CH₃ torsion in methyl nitrite: the A–E splitting

The CH₃ group of methyl nitrite (SMILES CON=O), with the dihedral O–N–O–C near 180°, turns about its C–O bond. In cm⁻¹, on 2π-periodic functions,

H = −6.97 d²/dφ² + V, V = 119(1 − cos 3φ)/2 + 4(1 − cos 6φ)/2.

V was fitted to MP2/def2-TZVPP energies along a relaxed scan, and F = 6.97 comes from the reduced moment of inertia; the rounded numbers define H.

H mixes the waves exp(imφ) only within a class of m modulo 3. Let E_A and E_E be the lowest levels for m ≡ 0 and m ≡ 1, and bound δ = E_E − E_A. All claims are about this model, not about experiment.

Bounds, including derived ones, are rounded outwards (lower ones down, upper ones up). Widths, ratios and the difference of two Ritz values come from the printed numbers.

With c = cos 3φ, V = 63.5 − 59.5c − 4c² ≥ 0. The positive function exp(bc) has local energy Hψ/ψ = V + 62.73(bc − b²(1 − c²)). At b = 0.58 that is 42.39763 − 23.1166c + 17.10237c², least at c = 0.676, so by Barta's inequality both levels are at least 34.58.

In plane waves the diagonal is 6.97m² + 61.5, and m is coupled to m ± 3 by −29.75 and to m ± 6 by −1. For E_E keep the 3 waves m = −2, 1, 4, whose diagonal entries are 89.38, 68.47, 173.02. The lowest eigenvector of this block is about (0.529, 0.827, 0.192), and gives E_E ≤ 42.52.

Since V ≥ 0 and E_E ≤ 42.6, on the omitted waves H − E_E is at least the diagonal matrix 6.97m² − 42.6, which is 131.65 at m = −5, 298.93 at m = 7, 403.48 at m = −8 and 654.4 at m = 10, and larger beyond. Eliminating them (a Schur complement) therefore takes at most Σₘ H_am H_mb/(6.97m² − 42.6) from the block, as a matrix in a and b. The corners lose 29.75²/131.65 + 1²/403.48 = 6.7253 at m = −2 and 29.75²/298.93 + 1²/654.4 = 2.9623 at m = 4; the off-diagonal entries beside them lose 0.226 and 0.0995, and the diagonal loses 0.0109 at m = 1. With 40.13 subtracted from its diagonal, the lowered block has the positive pivots 42.52, 7.199, 0.22. So E_E ≥ 40.13.

Keeping more waves of least |m| in each class gives:

waves | E_A | E_E | δ | width/final δ | time
1 | [−1378, 62] | ≤ 68.5 | no bound | – | 2 ms
3 | [39.12, 40.19] | [40.13, 42.52] | [−0.1, 3.4] | 2.3 | 9 ms
5 | [39.3652, 39.3738] | [40.893, 40.920] | [1.519, 1.555] | 0.024 | 20 ms
7 | [39.366138, 39.366166] | [40.89687, 40.89699] | [1.53070, 1.53086] | 0.00010 | 30 ms

With 1 wave the omitted floor, 27.88 at |m| = 2, is not above the rounded upper bound 68.5, so E_E has no Schur bound. Barta's bound misses E_A by 4.8, or 3.1 times δ, and the Schur bound overtakes it with 3 waves. The two levels' brackets separate with 5 waves. The difference of two Ritz values is no bound: with 1 wave it is 6.5. For methyl nitrite the splitting is 45.889 to 45.895 GHz, 0.220 of the free rotor's value 6.97 cm⁻¹.

Changing one thing at a time:

change | waves | E_A | δ | lower end/1.53070
CD₃ (F = 4.3) | 9 | [32.517, 32.518] | [0.3167, 0.3168] | 0.207
CT₃ (F = 3.38) | 11 | [29.295, 29.296] | [0.1227, 0.1228] | 0.0802
cos 6φ term dropped | 7 | [37.714, 37.715] | [1.56542, 1.56547] | 1.02
coefficient 119 lowered to 100 | 7 | [35.412, 35.413] | [2.055, 2.056] | 1.34
coefficient 119 raised to 140 | 9 | [43.298, 43.299] | [1.113, 1.114] | 0.727

Without the term in cos 6φ H is Mathieu's operator with q = 119/62.73 ≈ 1.89702. The deep-well formula 376.38·√(2/π)·q^(3/4)·exp(−4√q) gives 1.965, which is 1.26 times the certified 1.56542.

Gaps and ratios use the printed bounds unless stated. Intermediate decimals and uncertified values are each rounded from full precision. The final splitting is the row with 7 waves.